Proving the ground-state spin of a triangular prism as a site energy varies

The six sites have one orbital each, and the nine bonds are 1–2–3, 4–5–6, 1–3, 1–4, 2–5, 3–6 and 4–6. The Hamiltonian is H = −t Σ hᵢⱼ + U Σ nᵢ↑nᵢ↓, where hᵢⱼ = Σσ (c†ᵢσ cⱼσ + h.c.) hops along a bond. Here t = −1 and U = 4, so energies are in units of |t|.

Let H(λ) be this Hamiltonian with the energy of sites 1, 2 and 3 raised by λ. E(S) is the finite model's lowest energy with six electrons and total spin S. Which spin is lowest at each point of 4 ≤ λ ≤ 6?

Lower bounds are rounded down, intervals where the spin is proved are rounded inwards, and those that contain a crossing outwards. Percentages come from the printed intervals.

Values on a grid prove nothing in between, but each E is a minimum of functions linear in λ, and so is concave. It therefore lies above the chord through any two lower bounds, between their points, and below the straight line ⟨H(λ)⟩ of any one trial state, whose slope is that state's occupation of the shifted sites. The lower bounds below come from verified Cholesky factorizations (the numbers of multiplets are 175 for S = 0 and 189 for S = 1; 0.3 s in all), and the lines from the lowest state at each point, rounded upwards.

λ | E(0) ≥ | line above E(0) | E(1) ≥ | line above E(1) | other spins ≥
4 | 6.7197 | −1.639 + 2.0897λ | 6.3133 | −2.3028 + 2.1541λ | 8.2279
5 | 8.5473 | 0.802 + 1.5491λ | 8.3942 | 0.8155 + 1.5158λ | 10.4294
5.6 | 9.3602 | 4.3424 + 0.8961λ | 9.2631 | 1.4963 + 1.387λ | 11.7102
5.78 | 9.5139 | 4.8155 + 0.8129λ | 9.5099 | 1.675 + 1.3556λ | 12.0904
6 | 9.6827 | 5.3391 + 0.724λ | 9.8042 | 1.8777 + 1.3212λ | 12.5531

The lines above E(1) from λ = 4 and 5 meet at λ ≈ 4.88532, at a height of 8.2207. The nearest rival chord, under E(0), is at 8.3377 there and clears both ends too, so S = 1 on that whole interval. Between λ = 5.78 and 6, the chord under E(0) minus the line 1.675 + 1.3556λ above E(1) goes from 0.003532 to −0.1259, which gives S = 1 from 5.78 up to 5.786. Between λ = 6 and 5.78, the chord under E(1) minus the line 5.3391 + 0.724λ above E(0) goes from 0.1211 to −0.01392, which gives S = 0 from 6 down to 5.803. The points were chosen one at a time, each near the middle of a long stretch that was still open. Using every interval's chords and the lines from its two ends, they decide this much:

point added | proved | share of the range left open
4 and 6 | S = 1 on (4, 4.6); S = 0 on (5.89, 6) | 65%
5 | S = 1 on (4, 5.4); S = 0 on (5.83, 6) | 22%
5.6 | S = 1 on (4, 5.766); S = 0 on (5.808, 6) | 2.1%
5.78 | S = 1 on (4, 5.786); S = 0 on (5.788, 6) | 0.10%

The triplet and the singlet cross somewhere in 5.786 ≤ λ ≤ 5.788. At λ = 5.78 their lines' slopes are 1.3556 and 0.8129, so raising λ favours the singlet.